SiH₃ torsion in chlorodisilane: the A–E splitting

The SiH₃ group of chlorodisilane (SMILES [SiH3][SiH2]Cl) turns about its Si–Si bond. In cm⁻¹, on 2π-periodic functions,

H = −3.12 d²/dφ² + V, V = 414(1 − cos 3φ)/2 + (1 − cos 6φ)/2.

V was fitted to MP2/def2-TZVPP energies along a relaxed scan, and F = 3.12 comes from the reduced moment of inertia; the rounded numbers define H.

H mixes the waves exp(imφ) only within a class of m modulo 3. Let E_A and E_E be the lowest levels for m ≡ 0 and m ≡ 1, and bound δ = E_E − E_A. All claims are about this model, not about experiment.

Bounds, including derived ones, are rounded outwards (lower ones down, upper ones up). Widths, ratios and the difference of two Ritz values come from the printed numbers.

With c = cos 3φ, V = 208 − 207c − c² ≥ 0. The positive function exp(bc) has local energy Hψ/ψ = V + 28.08(bc − b²(1 − c²)). At b = 1.8 that is 117.0208 − 156.456c + 89.9792c², least at c = 0.869, so by Barta's inequality both levels are at least 49.00.

In plane waves the diagonal is 3.12m² + 207.5, and m is coupled to m ± 3 by −103.5 and to m ± 6 by −0.25. For E_E keep the 5 waves m = −5, −2, 1, 4, 7, whose diagonal entries are 285.5, 219.98, 210.62, 257.42, 360.38. The lowest eigenvector of this block is about (0.258, 0.572, 0.651, 0.405, 0.138), and gives E_E ≤ 55.28.

Since V ≥ 0 and E_E ≤ 55.3, on the omitted waves H − E_E is at least the diagonal matrix 3.12m² − 55.3, which is 144.38 at m = −8, 256.7 at m = 10, 322.22 at m = −11 and 471.98 at m = 13, and larger beyond. Eliminating them (a Schur complement) therefore takes at most Σₘ H_am H_mb/(3.12m² − 55.3) from the block, as a matrix in a and b. The corners lose 103.5²/144.38 + 0.25²/322.22 = 74.195 at m = −5 and 103.5²/256.7 + 0.25²/471.98 = 41.731 at m = 7; the off-diagonal entries beside them lose 0.179 and 0.101, and the diagonal loses 0.000433 at m = −2 and 0.000243 at m = 4. With 47.23 subtracted from its diagonal, the lowered block has the positive pivots 164.1, 107.2, 63.19, 39.87, 0.072. So E_E ≥ 47.23.

Keeping more waves of least |m| in each class gives:

waves | E_A | E_E | δ | width/final δ | time
1 | ≤ 207.5 | ≤ 210.7 | no bound | – | 1 ms
3 | [−115, 75] | [−7434, 77] | [−7509, 192] | 3.8×10⁷ | 10 ms
5 | [49.62, 54.58] | [47.23, 55.28] | [−8, 6] | 70000 | 20 ms
7 | [52.24, 52.42] | [52.18, 52.49] | [−0.24, 0.25] | 2400 | 30 ms
9 | [52.3031, 52.3065] | [52.3023, 52.3094] | [−0.005, 0.007] | 60 | 40 ms
11 | [52.303962, 52.303998] | [52.304152, 52.304242] | [0.00015, 0.00028] | 0.65 | 70 ms
13 | [52.30396898, 52.30396920] | [52.30416927, 52.30416992] | [0.00020007, 0.00020094] | 0.0043 | 100 ms
15 | [52.3039690132, 52.3039690141] | [52.3041693639, 52.3041693668] | [0.0002003498, 0.0002003536] | 1.9×10⁻⁵ | 100 ms

With 1 wave the omitted floor, 28.08 at |m| = 3, is not above the rounded upper bound 207.5, so E_A has no Schur bound. Barta's bound misses E_A by 3.3, or 16000 times δ, and the Schur bound overtakes it with 5 waves. The two levels' brackets separate with 11 waves. The difference of two Ritz values is no bound: with 9 waves it is 0.0029. For chlorodisilane the splitting is 6.0063 to 6.0065 MHz, 6.42×10⁻⁵ of the free rotor's value 3.12 cm⁻¹.

Changing one thing at a time:

change | waves | E_A | δ | lower end/0.0002003498
SiD₃ (F = 1.71) | 19 | [39.089, 39.090] | [7.952×10⁻⁷, 7.953×10⁻⁷] | 0.00397
SiT₃ (F = 1.23) | 23 | [33.286, 33.287] | [1.785×10⁻⁸, 1.786×10⁻⁸] | 8.91×10⁻⁵
cos 6φ term dropped | 15 | [52.091, 52.092] | [0.000203290, 0.000203294] | 1.01
coefficient 414 lowered to 350 | 15 | [47.970, 47.971] | [0.0006047, 0.0006048] | 3.02
coefficient 414 raised to 480 | 17 | [56.435, 56.436] | [6.920×10⁻⁵, 6.921×10⁻⁵] | 0.345

Without the term in cos 6φ H is Mathieu's operator with q = 414/28.08 ≈ 14.7436. The deep-well formula 168.48·√(2/π)·q^(3/4)·exp(−4√q) gives 0.0002161, which is 1.06 times the certified 0.000203290.

Gaps and ratios use the printed bounds unless stated. Intermediate decimals and uncertified values are each rounded from full precision. The final splitting is the row with 15 waves.